Pairing of 8 active neutrons in orbits of a spherical Nilsson potential: quasi-spin bounds

Above a frozen core, the model keeps five levels (0g7/2, 2s1/2, 1d3/2, 0h11/2, 1f7/2) at ε = 0, 1, 1.4, 2.5, 6.5 MeV, with room for 4, 1, 2, 6, 4 time-reversed pairs. Of the 8 neutrons, one in 0g7/2 and one in 1d3/2 stay unpaired (seniority 2), and their fixed energy 1.4 is left out. With p_j pairs in level j, and S₊ = Σ S_j₊ creating a pair in any state,
H = 2 p₂ + 2.8 p₃ + 5 p₄ + 13 p₅ − G S₊S₋, G = 1 MeV.
Bound the lowest energy E in this sector.

Bounds are rounded outwards (lower ones down, upper ones up), and the terms that go into them to the safe side. Gaps come from the printed numbers, unless stated otherwise.

Blocking leaves Ω = 3, 1, 1, 6, 4 places for 3 pairs. The levels are quasi-spins 3/2, 1/2, 1/2, 3, 2, with S_j₊S_j₋ = p_j(Ω_j − p_j + 1). The Fermi sea p = (3, 0, 0, 0, 0) gives E ≤ 0 − 1·(3·1) = −3. The total quasi-spin is ≤ 15/2, so its Casimir gives S₊S₋ ≤ 3·13 = 39 and E ≥ 0 − 1·39 = −39. The state φ that attains 39 fills each level to 1/5, and has energy (1/5)·86.8 − 39 ≤ −21.64.

Cooper pairs as bosons. Since p_j ≥ S_j₊S_j₋/Ω_j, Cauchy–Schwarz shows that each pair has at least the energy z, for any z < 0 with G Σ Ω_j/(2ε_j − z) ≤ 1. At z = −10.476 that sum is 1·(3/10.476 + 1/12.476 + 1/13.276 + 6/15.476 + 4/23.476) < 1, so E ≥ 3·(−10.476) ≥ −31.43.

Cauchy–Schwarz. With weights w = 0.266, 0.091, 0.085, 0.376, 0.182 of sum 1, S₊S₋ ≤ Σ S_j₊S_j₋/w_j, so H ≥ Σ f_j(p_j) with convex f_j:
f₁ = −(1/0.266) p(4 − p), increments −11.28, −3.76, 3.76
f₂ = 2 p − (1/0.091) p(2 − p), increments −8.99
f₃ = 2.8 p − (1/0.085) p(2 − p), increments −8.96
f₄ = 5 p − (1/0.376) p(7 − p), increments −10.96, −5.64, −0.32, 5.00, 10.32, 15.64
f₅ = 13 p − (1/0.182) p(5 − p), increments −8.98, 2.01, 13.00, 23.99
The 3 smallest increments end at −8.99 (next: −8.98) and give p = (1, 1, 0, 1, 0), so E ≥ −11.279 − 8.99 + 0 − 10.958 + 0 ≥ −31.23.

Two-level pieces. Write H as a sum of four pieces, each with one step of the spectrum and a share of G, so that E is at least the sum of their minima. With q pairs above level k, a piece is tridiagonal in q, for two quasi-spins that Perron–Frobenius makes maximal.
k | piece | quasi-spins | q | lowest ≥
1 | 2 q − 0.21 S₊S₋ | 3/2, 6 | 0 to 3 | −4.051
2 | 0.8 q − 0.09 S₊S₋ | 2, 11/2 | 0 to 3 | −2.031
3 | 2.2 q − 0.24 S₊S₋ | 5/2, 5 | 0 to 3 | −5.812
4 | 8 q − 0.46 S₊S₋ | 11/2, 2 | 0 to 3 | −14.610
Piece 1 has diagonal (−0.63, −1.36, −1.25, −0.3) and off-diagonal −0.21·(6, √88, √90). Shifted by 4.051, its pivots are 3.42, 2.23, 1.06, 0.00075 > 0.
Piece 2 has diagonal (−0.54, −0.73, −0.56, −0.03) and off-diagonal −0.09·(√66, √120, √108). Shifted by 2.031, its pivots are 1.49, 0.942, 0.440, 0.011 > 0.
Piece 3 has diagonal (−2.16, −2.12, −1.12, 0.84) and off-diagonal −0.24·(√90, 12, √120). Shifted by 5.812, its pivots are 3.65, 2.27, 1.04, 0.019 > 0.
Summing all four, E ≥ −26.51.

Barta. No off-diagonal element of H is positive, so E is at least the least local energy Hψ/ψ of any ψ > 0. With the amplitude Π x_j^p_j on each placement of the 3 pairs, Hψ/ψ = Σ 2ε_j p_j − G[3 + (Σ p_j/x_j)(Σ (Ω_j − p_j) x_j)]. For x = 1, 0.835, 0.789, 0.677, 0.446, the five lowest of the 25 fillings p and the highest are
(0, 0, 0, 0, 3): 39 − 1·(3 + 6.7265·9.132) ≥ −25.427
(2, 1, 0, 0, 0): 2 − 1·(3 + 3.19761·7.635) ≥ −25.414
(3, 0, 0, 0, 0): 0 − 1·(3 + 3·7.47) ≥ −25.410
(0, 1, 1, 1, 0): 9.8 − 1·(3 + 3.9422·8.169) ≥ −25.404
(0, 0, 0, 3, 0): 15 − 1·(3 + 4.43132·8.439) ≥ −25.396
(2, 0, 0, 0, 1): 13 − 1·(3 + 4.2422·8.024) ≥ −24.040
So E ≥ −25.427.

The projected BCS state (S₁₊ + 0.85 S₂₊ + 0.8 S₃₊ + 0.68 S₄₊ + 0.44 S₅₊)³|blocked⟩/3! has a squared norm of about 62.7, the t³ coefficient of (1 + t)³ (1 + 0.7225 t) (1 + 0.64 t) (1 + 0.4624 t)⁶ (1 + 0.1936 t)⁴. It has ⟨p⟩ ≈ 1.04, 0.270, 0.244, 1.11, 0.335 and, from unrounded values, Σ 2ε_j⟨p_j⟩ ≤ 11.14196 and ⟨S₊S₋⟩ ≥ 36.14124, so E ≤ 11.14196 − 1·36.14124 ≤ −24.9992. Barta's least and greatest local energies Hψ/ψ for a converged ψ > 0 (25 components, 10 ms) give −25.0016 ≤ E ≤ −25.0015, with ⟨p⟩ ≈ 1.04, 0.270, 0.244, 1.12, 0.329. That upper bound is a gain of 22.0015 MeV on the sea, of which this projected state misses 0.010%.

The column G = 1 gives the gap from each lower bound above to −25.0015, as a share of that gain. The other two use their own gains, and retuned, unrounded bounds.
method | G = 0.25 | G = 1 | G = 4 | time
Casimir | 712% | 64% | 13% | <1 ms
bosons | 196% | 29% | 8.9% | 0.1 s
Cauchy–Schwarz | 53% | 28% | 18% | 60 ms
two-level pieces | 101% | 6.9% | 0.35% | 80 ms
Barta | 59% | 1.9% | 0.11% | 30 ms